The spatial extent of Be₂⁺ from energy bounds alone

Be₂⁺ has a bond of 2.22 Å along z. Ĥ is the Coulomb Hamiltonian of 3 electrons in all 26 cc-pVDZ orbitals outside a frozen core of 4 electrons, where Hartree–Fock (ROHF) fills 2σg² 2σu¹. Its rounded integrals define a finite-basis problem, not the continuum one. Energies are in mEh, with totals counted from E(ROHF) = −28.904 Eh. The lowest spin-averaged Fock levels are 2σg −632, 2σu −342, 3σg −180, 1πu −179, 1πg −81 and 3σu 11. Percentages are uncertified weights of vectors in excitations i → a of the ROHF determinant (only the largest are listed).

ψ is the lowest of 814 ²B₁u states (in D₂h), and A is the spatial extent, Σr² over the 3 active electrons, about the centre of nuclear charge (in a₀²). Operators are projected on these states. Enclose ⟨A⟩ in ψ from the concavity of the lowest energy of Ĥ + λA, using a sharp floor under the second level and these trial states, found anew at each λ in fixed orbitals: Ritz vectors in the Hartree–Fock determinant's Krylov spaces. Bounds are rounded outwards. Widths are taken from the printed bounds; other table entries, intermediate steps and diagnostics use unrounded values.

As exceptions, the worked example's bounds on ⟨A⟩, its δ, each λ* and ratios quoted in the text come from the printed numbers. The Ritz bound U is rounded up, and Temple's L down.

Shell by shell, ROHF gives 2×6.849 (2σg) + 16.178 (2σu) ≈ 29.88. A's spectrum lies between A₋ = 9 and A₊ = 149. With ψ as a trial state, the lowest ²B₁u level of Ĥ + λ(A − 30) obeys E₀(λ) ≤ E₀(0) + λ(⟨A⟩ − 30). So ⟨A⟩ is enclosed by a Ritz bound U ≥ E₀(0) and Temple's L = E − σ²/(β − E) ≤ E₀(±λ), where E and σ are a trial state's mean energy and spread. β is the second level (at λ = 0, 78% 2σg → 3σg) rounded down, and is proved by an untimed Cholesky factorization after lifting the lowest state. λ is in mEh per a₀².

Krylov 4 (4 functions) has U = −57.08. At λ = 5, L = −66.753 − 31.657²/(167 + 66.753) ≈ −71.05, so ⟨A⟩ ≥ 30 + (−71.05 + 57.08)/5 ≈ 27.2. At λ = −2, L = −58.679 − 38.811²/(137 + 58.679) ≈ −66.38, so ⟨A⟩ ≤ 30 + (−57.08 + 66.38)/2 ≈ 34.7.
λ | E | σ | β | L | ⟨A⟩
−10 | −126.24 | 112 | −18 | −242.80 | ≤ 48.6
−5 | −69.80 | 53.8 | 103 | −86.57 | ≤ 35.9
−2 | −58.68 | 38.8 | 137 | −66.38 | ≤ 34.7
−1 | −57.40 | 36.2 | 144 | −63.91 | ≤ 36.9
−0.5 | −57.13 | 35.2 | 147 | −63.20 | ≤ 42.3
0 | −57.08 | 34.4 | 150 | −62.80 | –
1 | −57.63 | 33.2 | 155 | −62.80 | ≥ 24.2
2 | −58.94 | 32.4 | 159 | −63.75 | ≥ 26.6
5 | −66.75 | 31.7 | 167 | −71.05 | ≥ 27.2
10 | −89.63 | 35.7 | 170 | −94.55 | ≥ 26.2
20 | −160.02 | 63.2 | 119 | −174.36 | ≥ 24.1

Summed over excited states, the uncertified curvature −E₀″(0) is χ = 2×5.17²/209 (78% 2σg → 3σg) + 2×7.01²/322 (49% 2σu → 3σu) + 2×3.88²/413 (66% 2σu → 4σu) + 2×4.52²/522 (32% 2σg → 4σg) + … ≈ 0.935. If the uncertainty δ = U − L(0) = 5.72 and χ stayed constant, ±λ would give a width of 2δ/λ + χλ, which is least, 6.5, at λ* = √(11.44/0.935) ≈ 3.5. Of the actual 7.5, rounding aside, about 44% comes from the errors of L, 40% from curvature and the rest from the error of U. Upper bounds E cannot replace L: doing so at λ = ±0.2 would claim [29.78, 29.95], and miss the true 30.13.

For each trial space, trying round λ in a range set by λ*, the excitation gap and A's spread, and with the width in units of 0.256, the distance from ROHF's 29.876 to the uncertified true 30.132:
trial | dimension | ms each | δ | λ* | best λ tried | lower | upper | width
ROHF | 1 | <0.1 | 300 | 25 | 10, −5 | A₋ | 127 | 460
Krylov 2 | 2 | 2 | 64 | 12 | 10, −5 | 18 | 52 | 130
Krylov 4 | 4 | 3 | 5.7 | 3.5 | 5, −2 | 27.2 | 34.7 | 29
Krylov 6 | 6 | 5 | 0.89 | 1.4 | 2, −1 | 28.9 | 31.8 | 11
Krylov 8 | 8 | 7 | 0.14 | 0.55 | ±0.5 | 29.6 | 30.7 | 4.3
Krylov 12 | 12 | 10 | 0.0020 | 0.065 | ±0.05 | 30.06 | 30.20 | 0.55

From Krylov 4 to Krylov 12, δ shrinks 2800-fold and the width 54-fold. The ROHF value, 29.876, is first excluded by Krylov 12, and that proves that correlation in this space raises ⟨A⟩ by 0.18 to 0.33 a₀². Of the uncertified shift, 0.26, changes of occupation (chiefly 2σg −0.144, 2σu −0.022, 3σg +0.058, 1πu +0.054 and 1πg +0.015) supply 1.93. The other −1.67 is off-diagonal, A_pq times the density matrix, with its largest terms from 1πu–2πu (4×10.3×(−0.0113) ≈ −0.47), 3σg–5σg (2×12.5×(−0.0179) ≈ −0.45) and 2σg–3σg (2×5.35×0.0421 ≈ 0.45).

Varying Be–Be, with new orbitals but λ kept near its best value above, Krylov 12 gives:
Be–Be | ROHF value | β − U | δ | λ | lower | upper
1.90 Å | 26.35 | 225 | 0.0022 | ±0.1 | 26.41 | 26.54
2.22 Å | 29.88 | 209 | 0.0020 | ±0.05 | 30.06 | 30.20
2.60 Å | 34.74 | 195 | 0.0022 | ±0.05 | 35.14 | 35.30
3.00 Å | 40.68 | 179 | 0.0015 | ±0.05 | 41.32 | 41.48
3.60 Å | 51.35 | 144 | 0.0030 | ±0.05 | 52.10 | 52.35

So ⟨A⟩ rises at each step from 1.90 Å to 3.60 Å.